Onsager's bound for Ac

In atomic units and in the continuum, 89 electrons around a fixed charge 89 have H = Σ (pᵢ²/2 − 89/rᵢ) + Σ 1/rᵢⱼ, with 3916 pairs. Bound the lowest energy E.

Final and intermediate bounds are rounded outwards (lower ones down, upper ones up), with their coefficients rounded in the safe direction. Gaps and percentages come from the printed numbers.

1. Bare shells. The repulsion is positive and can be dropped. The levels −7921/(2n²), with 2n² places each, fill as 2, 8, 18, 32, 29, so E ≥ −(7921/2)·(2 + 8/4 + 18/9 + 32/16 + 29/25) ≥ −36280.

2. Screened shells. Let v = δ/(e^(δr) − 1). Lowering the centrifugal 1/r² to v² + δv makes −89v solvable (Eckart), with levels −(89/n − nδ/2)²/2 for all ℓ < n. Once n²δ ≥ 178 a level counts as 0, which is higher. Their filled sum is at least
S = −(89 − δ/2)² − 4(89/2 − δ)² − 9(89/3 − 3δ/2)² − 16(89/4 − 2δ)² = −31684 + 2670δ − 177δ²/2, if δ ≥ 7.12, which unbinds n = 5 and leaves 29 of the 89 at zero energy.
A cloud with potential Q(1/r − v) turns p²/2 − 89/r into Q/89 of the screened operator plus 1 − Q/89 of the bare one, and each is filled separately.

3. Onsager's inequality. The kernel (1 − e^(−μr))/r < 1/r is positive definite, and completing its square about a potential u(r)/r with u(0) = 0 gives Σ 1/rᵢⱼ ≥ Σ u(rᵢ)/rᵢ − ½∫(u′² + u″²/μ²)dr − 89μ/2. For u = Q(1 − rv) the integral term is Q²(δ + δ³/(5μ²))(15 − π²)/36, and (15 − π²)/36 < 1/7. The best μ/δ is near (4Q²/3115)^(1/3). The rows show the best Q from a scan of integers, and a few others.
Q = 44, μ = 1.4δ: E ≥ (44/89)S − (45/89)·36280 − (1936/7 + 1936/(35·1.4²) + 89·1.4/2)δ ≥ −34010 + 952.9δ − 43.76δ², at least −28830 for δ = 11.
Q = 66, μ = 1.8δ: E ≥ (66/89)S − (23/89)·36280 − (4356/7 + 4356/(35·1.8²) + 89·1.8/2)δ ≥ −32880 + 1239δ − 65.63δ², at least −27040 for δ = 9.4.
Q = 89, μ = 2.2δ: E ≥ S − (7921/7 + 7921/(35·2.2²) + 89·2.2/2)δ ≥ −31690 + 1393δ − 88.5δ², at least −26210 for δ = 7.9.

4. A trial state. For this bound, take the filling 1s² 2p⁶ 2s² 3d¹⁰ 3s² 3p⁶ 4f¹⁴ 4s² 4p⁶ 4d¹⁰ 5g¹⁸ 5s² 5p⁶ 5d³, which needn't be the atom's own. Average over determinants and drop exchange. By Newton's theorem each pair repels by at most ⟨1/r⟩ of its later member, so each subshell sees a point charge Z* and can be hydrogenic. Within a nodeless one there is a further factor 1 − C(4n, 2n)/16ⁿ, at most 5/8 for 1s, 0.73 for 2p, 0.78 for 3d, 0.81 for 4f and 0.83 for 5g. Some combination of hydrogenic 3d, 4d and 5d is orthogonal to the 3d and 4d already chosen, and serves as 5d with energy at most −Z*²/50; likewise for 2s, 3s, 3p, 4s, 4p, 4d, 5s and 5p.
1s²: Z* = 89 − 5/16 = 88.6875, energy −2·88.6875²/2 ≤ −7865
2p⁶: Z* = 89 − 2 − 2.5·0.73 = 85.175, energy −6·85.175²/8 ≤ −5441
2s²: Z* = 89 − 8 − 0.5 = 80.5, energy −2·80.5²/8 ≤ −1620
3d¹⁰: Z* = 89 − 10 − 4.5·0.78 = 75.49, energy −10·75.49²/18 ≤ −3165
3s²: Z* = 89 − 20 − 0.5 = 68.5, energy −2·68.5²/18 ≤ −521
3p⁶: Z* = 89 − 22 − 2.5 = 64.5, energy −6·64.5²/18 ≤ −1386
4f¹⁴: Z* = 89 − 28 − 6.5·0.81 = 55.735, energy −14·55.735²/32 ≤ −1359
4s²: Z* = 89 − 42 − 0.5 = 46.5, energy −2·46.5²/32 ≤ −135
4p⁶: Z* = 89 − 44 − 2.5 = 42.5, energy −6·42.5²/32 ≤ −338
4d¹⁰: Z* = 89 − 50 − 4.5 = 34.5, energy −10·34.5²/32 ≤ −371
5g¹⁸: Z* = 89 − 60 − 8.5·0.83 = 21.945, energy −18·21.945²/50 ≤ −173
5s²: Z* = 89 − 78 − 0.5 = 10.5, energy −2·10.5²/50 ≤ −4.4
5p⁶: Z* = 89 − 80 − 2.5 = 6.5, energy −6·6.5²/50 ≤ −5.0
5d³: Z* = 89 − 86 − 1 = 2, energy −3·2²/50 = −0.24
The sum is −22383.64, and rounding up, E ≤ −22380.

Result: −26210 ≤ E ≤ −22380. Relative to the trial state's total binding, 22380, the gaps are 62.1% (no repulsion) and 17.1% (Onsager). Screening with Q = 89 closes 72.4% of the first gap.

Uncertified slack: at Q = 89 and δ = 7.9 the true one-particle levels are 1s² −3617, 2s² −670, 2p⁶ −665, 3s² −159, 3p⁶ −154, 3d¹⁰ −144, 4s² −21, 4p⁶ −17, 4d¹⁰ −9.4, with 43 left near zero. They sum to about −15484, against S ≈ −16114, so step 2 loses 630. A numerical mean field with exchange gives −23722, which is 1342 below the trial bound. That leaves 1858 of the gap 3830 to Onsager's step and that estimate's own error.